A waveguide of width 4 with two bulges

x | 0 | 4 | 5 | 11 | 13 | 16 | 18 | 20 | 26 | 29 | 33 | 35 | 39
ceiling | 4 | 0 | 1 | 3 | 1 | −1 | 1 | 2 | 0 | 2 | 0 | −2 | −3
floor | 0 | −2 | −2 | −3 | −4 | −3 | −3 | −2 | −3 | −3 | −4 | −6 | −7

Two hard walls run straight between these heights, and level beyond them. Bound the eigenvalues λₙ of −∇² below the continuum.

Bounds are rounded outwards (lower ones down, upper ones up), and all levels with the potential V are rounded down. Gaps and percentages come from the printed numbers.

The continuum's edge is π²/16 = 0.6168503. A cross-section of width w costs at least V = π²/w², so the lowest level of −f″ + Vf is a lower bound. Trial states f(x) times the local transverse ground state instead see W = V + (π²(a² + ab + b²)/3 + (a − b)²/4)/w², where a and b are the floor's and ceiling's slopes. So every level of −f″ + Wf is an upper bound (Born–Huang).

x | w | a, b | Ww²
0 to 4 | 4 to 2 | −1/2, −1 | 19π²/12 + 1/16 = 15.69
4 to 5 | 2 to 3 | 0, 1 | 4π²/3 + 1/4 = 13.41
5 to 11 | 3 to 6 | −1/6, 1/3 | 37π²/36 + 1/16 = 10.21
11 to 13 | 6 to 5 | −1/2, −1 | 19π²/12 + 1/16 = 15.69
13 to 16 | 5 to 2 | 1/3, −2/3 | 10π²/9 + 1/4 = 11.22
16 to 18 | 2 to 4 | 0, 1 | 4π²/3 + 1/4 = 13.41
18 to 20 | 4 | 1/2, 1/2 | 5π²/4 = 12.34
20 to 26 | 4 to 3 | −1/6, −1/3 | 115π²/108 + 1/144 = 10.52
26 to 29 | 3 to 5 | 0, 2/3 | 31π²/27 + 1/9 = 11.44
29 to 33 | 5 to 4 | −1/4, −1/2 | 55π²/48 + 1/64 = 11.32
33 to 35 | 4 | −1, −1 | 2π² = 19.74
35 to 39 | 4 | −1/4, −1/4 | 17π²/16 = 10.49

At the energy edge − κ², the solution that decays on the left starts with f′/f = κ. By Sturm, a level lies lower exactly if f has a node or ends with f′/f < −κ. In unit steps, integrate with each step's least V at κ = 0.45, and with its largest W at κ = 0.17. The integration carries unrounded values.

to x | w there | least V | f′/f | largest W | f′/f
1 | 7/2 | 0.617 | 0.450 | 1.281 | 0.647
2 | 3 | 0.806 | 0.570 | 1.743 | 1.014
3 | 5/2 | 1.097 | 0.770 | 2.510 | 1.360
4 | 2 | 1.579 | 1.038 | 3.922 | 1.812
5 | 3 | 1.097 | 0.863 | 3.352 | 1.668
6 | 7/2 | 0.806 | 0.685 | 1.134 | 0.882
7 | 4 | 0.617 | 0.533 | 0.833 | 0.610
8 | 9/2 | 0.487 | 0.397 | 0.638 | 0.412
9 | 5 | 0.395 | 0.270 | 0.504 | 0.229
10 | 11/2 | 0.326 | 0.140 | 0.408 | 0.030
11 | 6 | 0.274 | −0.006 | 0.337 | −0.236
12 | 11/2 | 0.274 | −0.154 | 0.519 | −0.405
13 | 5 | 0.326 | −0.291 | 0.628 | −0.608
14 | 4 | 0.395 | −0.440 | 0.701 | −1.208
15 | 3 | 0.617 | −0.426 | 1.246 | −348.4
16 | 2 | 1.097 | 0.206 | 2.804 | node
17 | 3 | 1.097 | 0.656 | 3.352 | –
18 | 4 | 0.617 | 0.524 | 1.490 | –
19 | 4 | 0.617 | 0.479 | 0.771 | –
20 | 4 | 0.617 | 0.461 | 0.771 | –
21 | 23/6 | 0.617 | 0.455 | 0.716 | –
22 | 11/3 | 0.672 | 0.488 | 0.782 | –
23 | 7/2 | 0.734 | 0.539 | 0.858 | –
24 | 10/3 | 0.806 | 0.600 | 0.946 | –
25 | 19/6 | 0.888 | 0.665 | 1.049 | –
26 | 3 | 0.984 | 0.734 | 1.168 | –
27 | 11/3 | 0.734 | 0.615 | 1.271 | –
28 | 13/3 | 0.526 | 0.453 | 0.851 | –
29 | 5 | 0.395 | 0.298 | 0.609 | –
30 | 19/4 | 0.395 | 0.214 | 0.502 | –
31 | 9/2 | 0.437 | 0.195 | 0.559 | –
32 | 17/4 | 0.487 | 0.224 | 0.627 | –
33 | 4 | 0.546 | 0.289 | 0.708 | –
34 | 4 | 0.617 | 0.377 | 1.234 | –
35 | 4 | 0.617 | 0.419 | 1.234 | –
36 | 4 | 0.617 | 0.437 | 0.655 | –
37 | 4 | 0.617 | 0.445 | 0.655 | –
38 | 4 | 0.617 | 0.448 | 0.655 | –
39 | 4 | 0.617 | 0.449 | 0.655 | –

The first ends above −0.45 with no node, so no level is below 0.4143. The second has a node, so λ₁ ≤ 0.5880. These and finer steps give these levels, where with V only the first is a bound:

step | levels with V | with W
1 | 0.4208, 0.5415 | 0.5851
1/4 | 0.4487, 0.5650 | 0.5418
1/32 | 0.4578, 0.5721 | 0.5308

Cutting off a lead 1.5 widths down with a Robin wall of coefficient κ leaves a tail that costs at least its threshold minus κ². So λₙ is at least the smaller of that and the cut region's n-th level, which finite elements bound by Lehmann–Goerisch. The same functions, with tails that decay at the rate κ, give upper bounds. Binding is the edge minus the upper bound.

n | κ | lower | upper | binding/edge | gap/binding
1 | 0.3294 | 0.508316 | 0.508317 | 17.6% | 0.00092%

Neumann cuts at x = 0 and 39 leave level 2 at or above 0.6518, so exactly one level lies below the edge. Of the binding energy of λ₁, in steps of 1/32, V gives 147%, and W gives 79%. The stepped V also has one spurious level.